A moment hierarchy for spins 3/2 on a tube of 3 stacked squares

All 12 sites have spin s = 3/2. H = Σ J Sᵢ·Sⱼ over 20 bonds:
J = 1 on 1–2, 1–4, 1–5, 2–3, 2–6, 3–4, 3–7, 4–8, 5–6, 5–8, 5–9, 6–7, 6–10, 7–8, 7–11, 8–12, 9–10, 9–12, 10–11, 11–12
It has 1.7×10⁷ states and 16 site symmetries. Enclose its ground-state energy E₀.

Bounds are rounded outwards (lower ones down, upper ones up). Gaps and percentages come from the printed bounds.

Luttinger–Tisza. As a matrix, J + diag(μ) ⪰ 0 for μ = 3 on {1,2,3,4,9,10,11,12} and 4 on {5,6,7,8}. Then H + ½Σ μSᵢ² is a sum of squares, and E₀ ≥ −½Σ μ s(s+1) = −½(8×3×3.75 + 4×4×3.75) ≥ −75.000. With s² instead, unentangled states have ⟨H⟩ ≥ −45.000.

Or split H into solvable pieces and their symmetry images, and add up the minima. S(A) sums the spins on the sites A:
  0.5 S₅·S(1,6,8,9) ≥ −0.5×(3/2)×(6 + 1) = −5.25; likewise S₆·S(2,5,7,10), S₇·S(3,6,8,11) and S₈·S(4,5,7,12)
  0.5 S₁·S(2,4,5) ≥ −0.5×(3/2)×(9/2 + 1) = −4.125 [8 images]
Pairs in several pieces get their full J: 2×0.5 = 1 on 1–2, 1–5, 5–6 (and pairs equivalent by symmetry). So E₀ ≥ −4×5.25 − 8×4.125 = −54. Luttinger–Tisza's optimum would make 0.5 S₅·S(1,6,8,9) ≈ −7.5, below its minimum.

From above, couple spins of sizes a and b to c (a ⊗ b → c), step by step. In a coupled state Sᵢ acts as gᵢS(A) (projection theorem), with g = 1 at first. Joining A to B adds the energy K times the product S(A)·S(B), where K = Σ J gᵢgⱼ over the bonds between them:
  Align S(1,3,6) to 9/2: g = 1/3.
  Align S(4,5) to 3: g = 1/2.
  Align S(7,10,12) to 9/2: g = 1/3.
  Align S(8,9) to 3: g = 1/2.
  S(1,3,6) with S₂, 9/2 ⊗ 3/2 → 3: product (12 − 24.75 − 3.75)/2 = −8.25, K = 3×1×(1/3) = 1, energy −8.25; g scales by (24.75 − 8.25)/12 = 11/8 and −3/8.
  S(1,2,3,6) with S(8,9), 3 ⊗ 3 → 6: product (42 − 12 − 12)/2 = 9, K = 0, energy 0; g scales by 1/2 and 1/2.
  S(1,2,3,6,8,9) with S(4,5), 6 ⊗ 3 → 3: product (12 − 42 − 12)/2 = −21, K = 4×1×(11/48)×(1/2) + 3×1×(1/4)×(1/2) = 5/6, energy −17.5; g scales by (42 − 21)/12 = 7/4 and −3/4.
  S(1…6,8,9) with S₁₁, 3 ⊗ 3/2 → 9/2: product (24.75 − 12 − 3.75)/2 = 4.5, K = 0, energy 0; g scales by (12 + 4.5)/24.75 = 2/3 and 1/3.
  S(1…6,8,9,11) with S(7,10,12), 9/2 ⊗ 9/2 → 0: product (0 − 24.75 − 24.75)/2 = −24.75, K = 3×1×(77/288)×(1/3) + 4×1×(7/24)×(1/3) + 3×1×(1/3)×(1/3) = 95/96, energy −3135/128.
So E₀ ≤ −8.25 − 17.5 − 3135/128 = −6431/128, with S = 0.

Matrix-product states of spin 0 keeping 10, 30, 100 and 300 multiplets (3 s) certify E₀ ≤ −52.165, −52.286, −52.288 and −52.288. From below, minimize ⟨H⟩ over moments that obey ⟨O†O⟩ ≥ 0 for O in a growing span of operators, and two commutator conditions that any ground state meets. Quadratics are Sᵢ·Sⱼ, Sᵢ×Sⱼ and the symmetric traceless tensors SᵢᵃSⱼᵇ (also with i = j). Gaps are relative to the best trial energy, −52.288:
  the identity and the 12 spins, which is Luttinger–Tisza with the best μ (10 moments, <0.1 s): E₀ ≥ −75.000, gap 43%
  + quadratics on the 20 bonds (83 moments, <0.1 s): E₀ ≥ −52.844, gap 1.1%
  + quadratics on 46 pairs within distance 2 (189 moments, 0.1 s): E₀ ≥ −52.454, gap 0.32%
  + quadratics on all 66 pairs (204 moments, 0.3 s): E₀ ≥ −52.432, gap 0.28%
  + ⟨[H, Sᵢ·Sⱼ×Sₖ]⟩ = 0 (204 moments, 0.2 s): E₀ ≥ −52.427, gap 0.27%
  + ⟨[O†, [H, O]]⟩ ≥ 0 (204 moments, 0.9 s): E₀ ≥ −52.379, gap 0.17%
  + Sᵢ(Sⱼ·Sₖ) and Sᵢ·Sⱼ×Sₖ on connected sites (1086 moments, 3 s): E₀ ≥ −52.300, gap 0.023%
So −4.3584 ≤ E₀/12 ≤ −4.3573. Entanglement gains at least −45 + 52.288 = 7.288, and the enclosure's width, 0.012, is 0.16% of that.

The quadratics gain 22.568 in reaching −52.432. That bound falls to −54.145 (8% of the gain lost) without Sᵢ·Sⱼ, falls to −63.827 (50% of the gain lost) without Sᵢ×Sⱼ and barely changes without the tensors.

Uncertified mean ⟨Sᵢ·Sⱼ⟩ in the last relaxation (trial state in brackets), for 58 of the 66 pairs:
  distance 1: −2.71 (−2.71) on 8 pairs like 1–2, −2.57 (−2.57) on 8 pairs like 1–5, −2.52 (−2.52) on 4 pairs like 5–6
  distance 2: 2.18 (2.18) on 4 pairs like 1–3, 2.12 (2.13) on 16 pairs like 1–6, 1.99 (1.99) on 4 pairs like 1–9, 2.12 (2.12) on 2 pairs like 5–7
  distance 3: −2.09 (−2.10) on 8 pairs like 1–7
  distance 4: 1.93 (1.93) on 4 pairs like 1–11
The pieces' gap of 3.3% arises as the trial state's unrounded correlations give 0.5 S₅·S(1,6,8,9) ≈ −5.09 against −5.25 and 0.5 S₁·S(2,4,5) ≈ −3.99 against −4.125.

With ⟨H⟩ at most the trial energy, quadratics and commutators certify that in any ground state ⟨Sᵢ·Sⱼ⟩, averaged over the 4 pairs like 5–6, is in [−2.56, −2.48], below the unentangled limit −2.25. Likewise S(S+1) ≤ 0.4, so the total spin is 0. As no loop is frustrated, Lieb–Mattis agrees.